Random pinning in a harmonic diamond lattice: the zero-point energy

Atoms of mass 1 on the infinite diamond lattice have one displacement x each. A site has 4 neighbours. A bond costs ½K(x_i − x_j)², with K = 1, and each site has a tether ½x². Independently, with probability 1/4, each tether has its stiffness multiplied by 9.
Bound the quantum ground-state energy per atom, e, with ħ = 1.

Bounds and ranges, including those in percent, are rounded outwards (lower ends down, upper ends up). Gaps and other percentages come from the printed bounds.

Let ξ = 1 or 9 be the factor on a tether's stiffness, so that ξ_k = ⟨ξᵏ⟩ = 3, 21, 183, 1641. With D the force-constant matrix in mass-weighted coordinates, e = ½ tr √D per atom. This is 1.093184 to 1.093185 if every ξ = 1, and 1.797370 to 1.797371 if every ξ = 9. It is jointly concave in the ξ's and, as a trace norm, jointly convex in their square roots. By Jensen's inequality, the uniform crystal with ξ = 3 gives e ≤ 1.3088, and that with ξ = 9/4 = ⟨√ξ⟩² gives e ≥ 1.2329. Raising one ξ lowers D^(−1/2), and with it the slope of e in any other, so e is also concave in the probability. Two pure domains thus give e ≥ 3/4 × 1.093184 + 1/4 × 1.797370 ≥ 1.2692.

At most μ₀ = 1 mode per atom can have ω > 0. The moments μ_k = tr Dᵏ per atom are sums over closed walks on the atoms. Staying has the weight (4 + ξ)/m, and stepping along a bond −K/m. Using one tether j times brings a factor ξ_j:
μ₁ = 4 + ξ₁ = 7
μ₂ = 20 + 8ξ₁ + ξ₂ = 65
μ₃ = 112 + 60ξ₁ + 12ξ₂ + ξ₃ = 727
μ₄ = 668 + 448ξ₁ + 112ξ₂ + 8ξ₁² + 16ξ₃ + ξ₄ = 9005

Now 2e sums ω over the modes, and μ_k sums ω²ᵏ. By Hölder's inequality, e ≤ ½√(μ₀μ₁) ≤ 1.3229 and e ≥ ½√(μ₁³/μ₂) ≥ 1.1485. Polynomials that are nonnegative for ω ≥ 0 and have no odd power beyond ω, summed over the modes, do better:
(ω − 2)²(ω − 4)²(ω² + 12ω + 44) = ω⁶ − 48ω⁴ + 1200ω² − 3456ω + 2816 ≥ 0, so 6912e ≤ 2816μ₀ + 1200μ₁ − 48μ₂ + μ₃, or e ≤ 1.2765.
ω(ω − 3)⁴(ω³ + 12ω² + 52.2ω + 86.4) = ω⁸ − 37.8ω⁶ + 567ω⁴ − 5103ω² + 6998.4ω ≥ 0, so 13996.8e ≥ 5103μ₁ − 567μ₂ + 37.8μ₃ − μ₄, or e ≥ 1.2389.

Such polynomials with n double roots need the moments up to μ_2n, and the best roots are Gauss nodes. The moments are exact, from an expansion in the fluctuations of ξ with the listed number of terms.
n | μ_2n/μ_(2n−1) | terms | e ≥ | e ≤ | gap/upper bound | seconds from n − 1 to n
2 | 12.4 | 26 | 1.2561 | 1.2743 | 1.4% | 0.003
3 | 13.4 | 94 | 1.2677 | 1.2714 | 0.29% | 0.005
4 | 13.8 | 320 | 1.27025 | 1.27103 | 0.061% | 0.005
5 | 13.9 | 1068 | 1.270773 | 1.270956 | 0.014% | 0.01
6 | 14.0 | 3508 | 1.270899 | 1.270947 | 0.0038% | 0.02
8 | 14.2 | 36864 | 1.270940 | 1.270944 | 0.00031% | 0.2
In all, 1.270940 ≤ e ≤ 1.270944.

The random mixture lies 0.134% to 0.136% above two pure domains. At other probabilities, with n = 11:
probability | μ₁ | μ₂ | e ≥ | e ≤ | excess over domains
0.1 | 5.8 | 43.4 | 1.164442 | 1.164443 | 0.072% to 0.073%
0.5 | 9 | 101 | 1.447489 | 1.447490 | 0.152% to 0.154%
0.75 | 11 | 137 | 1.622936 | 1.622937 | 0.099% to 0.100%
0.9 | 12.2 | 158.6 | 1.727713 | 1.727714 | 0.044% to 0.045%